Ising tree of seven spins with a staggered mode

With Pauli matrices X, Y, Z, and no cut-off on the quanta, whose energy is the unit,
H = h + a†a + gV(a + a†), g = 0.3,
h = 0.5(X₁ + X₂ + X₃ + X₄ + X₅ + X₆ + X₇) + 0.5(Z₁Z₂ + Z₂Z₃ + Z₂Z₇ + Z₃Z₄ + Z₃Z₅ + Z₃Z₆),
V = Z₁ − Z₂ + Z₃ − Z₄ − Z₅ − Z₆ + Z₇.
Enclose the lowest energy E.

Bounds are rounded outwards (lower ones down, upper ones up). Gaps come from the printed numbers.

h has the lowest level −4.3318. With |A|² = A†A, dropping |a + gV|² leaves h − 0.09V² ≥ −7.896, where
V² = 7 − 2(Z₁Z₂ − Z₁Z₃ + Z₁Z₄ + Z₁Z₅ + Z₁Z₆ − Z₁Z₇ + Z₂Z₃ − Z₂Z₄ − Z₂Z₅ − Z₂Z₆ + Z₂Z₇ + Z₃Z₄ + Z₃Z₅ + Z₃Z₆ − Z₃Z₇ − Z₄Z₅ − Z₄Z₆ + Z₄Z₇ − Z₅Z₆ + Z₅Z₇ + Z₆Z₇).
The bound ignores the commutators
C = [h, V] = −i(Y₁ − Y₂ + Y₃ − Y₄ − Y₅ − Y₆ + Y₇),
D = [V, C] = −2(X₁ + X₂ + X₃ + X₄ + X₅ + X₆ + X₇),
C†C = 7 − 2(Y₁Y₂ − Y₁Y₃ + Y₁Y₄ + Y₁Y₅ + Y₁Y₆ − Y₁Y₇ + Y₂Y₃ − Y₂Y₄ − Y₂Y₅ − Y₂Y₆ + Y₂Y₇ + Y₃Y₄ + Y₃Y₅ + Y₃Y₆ − Y₃Y₇ − Y₄Y₅ − Y₄Y₆ + Y₄Y₇ − Y₅Y₆ + Y₅Y₇ + Y₆Y₇).

Eigenstates have ⟨[H, Va]⟩ = ⟨(C − V)a − gV²⟩ = 0. Adding cg times this and its adjoint turns the square into |a + g(1 − c)V − gcC|², and leaves h − g²[(1 + c²)V² − c(1 − c)D + c²C†C]. Its lowest level, a lower bound on E for any c, is at least −7.893 at c = 0.01, −7.891 at 0.02, −7.890 at 0.03, −7.891 at 0.05 and −7.912 at 0.1 (near the best of eleven values tried, 70 ms in all). For c = 0.03 the operator is
h − 0.090081V² + 0.002619D − 0.000081C†C = −0.631134 + 0.494762(X₁ + X₂ + X₃ + X₄ + X₅ + X₆ + X₇) + 0.000162(Y₁Y₂ − Y₁Y₃ + Y₁Y₄ + Y₁Y₅ + Y₁Y₆ − Y₁Y₇ + Y₂Y₃ − Y₂Y₄ − Y₂Y₅ − Y₂Y₆ + Y₂Y₇ + Y₃Y₄ + Y₃Y₅ + Y₃Y₆ − Y₃Y₇ − Y₄Y₅ − Y₄Y₆ + Y₄Y₇ − Y₅Y₆ + Y₅Y₇ + Y₆Y₇) + 0.680162(Z₁Z₂ + Z₂Z₃ + Z₂Z₇ + Z₃Z₄ + Z₃Z₅ + Z₃Z₆) − 0.180162(Z₁Z₃ − Z₁Z₄ − Z₁Z₅ − Z₁Z₆ + Z₁Z₇ + Z₂Z₄ + Z₂Z₅ + Z₂Z₆ + Z₃Z₇ + Z₄Z₅ + Z₄Z₆ − Z₄Z₇ + Z₅Z₆ − Z₅Z₇ − Z₆Z₇).

The adiabatic bound works with the coordinate q = (a + a†)/2 instead. The zero-point energy of an oscillator of frequency κ gives a†a ≥ (1 − κ²)q² − (1 − κ)/2, and what is left can be minimized at each q. The lowest level of h + 0.6qV is concave in q, so it lies above its chords, and its slope is at most 4.2 in size. At q = 0, ±0.4, …, ±2.8 it is at least −4.332, −5.597, −7.084, −8.64, −10.232, −11.847, −13.477, −15.117. With κ = 0.05 the worst piece is −3.697 − 4.075q + 0.9975q² − 0.475, at q ≈ 2.043, so E ≥ −8.334. A finer and wider grid gives −8.334 at κ = 0.05, and a coherent state at q = 2 gives E ≤ −7.846.

Ritz gives −5.536 with 1 quantum, −6.324 with 2, −7.209 with 4, −7.785 with 8 and −7.856878 with 16. From below, E ≥ x if every 128×128 pivot Fₙ = h + n − x − (n + 1)g²VFₙ₊₁⁻¹V is positive, where a completed square shows Fₙ ≥ n/2 for large n. With that and Ritz at 36 quanta, E is in [−7.8568993, −7.8568992] (0.5 s). Relative to the shift from h's level (≈ 3.53) the gaps are 1.1% (square), 0.94% (commutator) and 14% (adiabatic).

uncertified means | h | V² | D | C†C
lowest level at c = 0 | −3.79 | 45.61 | 3.90 | 6.55
at c = 0.03 | −3.78 | 45.68 | 3.85 | 6.57
Ritz state, with ⟨a†a⟩ ≈ 4.1 | −3.73 | 46.11 | 3.57 | 6.92

As g varies, with the lower bounds on the left:
g | square | commutator (c) | adiabatic (κ) | E | coherent state
0.075 | −4.485 | −4.482 (0.1) | −4.706 (0.6) | [−4.467, −4.466] | −4.414
0.15 | −5.037 | −5.030 (0.1) | −5.397 (0.25) | [−4.993, −4.992] | −4.966
0.225 | −6.153 | −6.146 (0.05) | −6.567 (0.1) | [−6.110, −6.109] | −6.094
0.3 | −7.896 | −7.890 (0.03) | −8.334 (0.05) | [−7.857, −7.856] | −7.846
0.45 | −13.197 | −13.192 (0.02) | −13.664 (0.05) | [−13.169, −13.168] | −13.164
0.6 | −20.811 | −20.809 (0.01) | −21.290 (0) | [−20.792, −20.791] | −20.785